Free energy of the Ising model with couplings of both signs on the triangular lattice with second neighbours

The infinite triangular lattice with second neighbours has a site at each integer (x,y). Sites that differ by (1,0), (0,1) or (1,−1) share a bond of type 1, and those that differ by (1,1), (2,−1) or (1,−2) share a bond of type 2. Each site has a spin + or −, and δᵢⱼ is 1 for equal spins and 0 otherwise. The Boltzmann weight has a factor (8/7)^δᵢⱼ for each bond of type 1 and (4/5)^δᵢⱼ for each bond of type 2. Up to a shift of the energy's zero, that is H = −ΣJσᵢσⱼ with βJ₁ = 0.067 and βJ₂ = −0.112. Z sums these weights on a box of N sites with free boundaries. Bound p = lim (ln Z)/N, which is −βf per site.

Bounds are rounded outwards (lower ones down, upper ones up). Gaps and percentages come from the printed numbers, unless stated otherwise.

The best product state found is uniform. By Gibbs–Bogoliubov, p is at least any state's entropy plus its mean log weight, here ln 2 + (3/2) ln(8/7) + (3/2) ln(4/5), so p ≥ 0.5587.

Order the sites by y, then x, and write the weight as a product of one factor W per site, which depends on that site and on a few earlier ones, its shield. Summing over the last site turns its W into a number R(shield), and so on backwards, so each site multiplies Z by between min R and max R. Moving a positive factor from some sites in one W to their translates in another leaves p unchanged, and can make R more even. Site 0 is the origin, and its shield is the first k of 1, 2, … = (−1,0), (2,−1), (1,−1), (0,−1), (−1,−1), (1,−2), (−2,0), (−3,0), (3,−1), (2,−2), (4,−1), (3,−2), (5,−1), (−4,0). Shield states are listed up to reversing all spins.

With nothing moved, only the sites that interact with site 0 matter.
W = (8/7)^(δ₀₁ + δ₀₃ + δ₀₄) · (4/5)^(δ₀₂ + δ₀₅ + δ₀₆). The 32 sums run from R(+++−+−) = 0.836 + 0.914 = 1.750 to R(+−++−−) = 1.493 + 0.512 = 2.005.
Hence, rounding outwards, 1.750 ≤ e^p ≤ 2.005, and 0.559 ≤ p ≤ 0.696.

At k = 6, move factors from 1,5 to 0,4; 2,6 to 0,5; 4,5 to 0,1; 4,6 to 0,3 and 5,6 to 0,2.
W = (8/7)^(δ₀₁ + δ₀₃ + δ₀₄) · (4/5)^(δ₀₂ + δ₀₅ + δ₀₆) · (43/44)^(δ₀₄ − δ₁₅) · (30/29)^(δ₀₅ − δ₂₆) · (39/40)^(δ₀₁ − δ₀₂ − δ₄₅ + δ₅₆) · (44/45)^(δ₀₃ − δ₄₆). The 32 sums run from R(++−+−−) = 0.996 + 0.721 = 1.717 to R(++−−+−) = 0.792 + 1.045 = 1.837.
Hence, rounding outwards, 1.716 ≤ e^p ≤ 1.837, and 0.539 ≤ p ≤ 0.609.

Next, arbitrary moved factors are optimized for each side separately, the lower one by a local search. The upper bound is then the Markov entropy decomposition, which replaces the entropy per site by that of a site given its shield. Gaps are relative to Δ = p − 0.5587, the gain over uniformly random states, which is 0.0213 at the midpoint of the best bounds.
k | shield states | p ≥ | p ≤ | gap/Δ | time
6 | 32 | 0.561 | 0.595 | 160% | 0.08 s
7 | 64 | 0.564 | 0.594 | 141% | 0.1 s
8 | 128 | 0.572 | 0.587 | 70% | 0.1 s
9 | 256 | 0.572 | 0.587 | 70% | 0.2 s
10 | 512 | 0.5780 | 0.5818 | 18% | 0.2 s
11 | 1,024 | 0.5780 | 0.5815 | 16% | 0.4 s
12 | 2,048 | 0.5786 | 0.5814 | 13% | 1 s
13 | 4,096 | 0.5786 | 0.5814 | 13% | 3 s
14 | 8,192 | 0.5787 | 0.5813 | 12% | 15 s

Adding (2,−2) at k = 10 divides the gap by 3.9, while adding (5,−1) at k = 13 doesn't change it to the digits shown. The Bethe approximation, 0.5840, lies 13% of Δ above the best upper bound. At k = 10, the upper bound is 0.696 with nothing moved, no better with one-site factors, 0.5820 with pairs, no better with triples and 0.5818 with four-site factors, as with all factors. Leaving one site that doesn't interact with site 0 out of the k = 10 shield raises the unrounded upper bound by these shares of Δ: (−2,0) 42%, (−3,0) 33%, (3,−1) 15%, (2,−2) 22%.

The local distribution that attains the k = 14 upper bound has, uncertified, ⟨δᵢⱼ⟩ = 0.526 on type 1 and ⟨δᵢⱼ⟩ = 0.452 on type 2, against 0.500 and 0.500 in the product state. With the weight (4/5)^(δᵢⱼ) changed to w^(δᵢⱼ), w = 8/11 gives p ≤ 0.4545 and w = 22/25 gives p ≤ 0.7135. As p is convex in ln w, with slope 3⟨δᵢⱼ⟩ on type 2, chords to p ≥ 0.5787 prove 0.434 ≤ ⟨δᵢⱼ⟩ ≤ 0.472, averaged over bonds of type 2.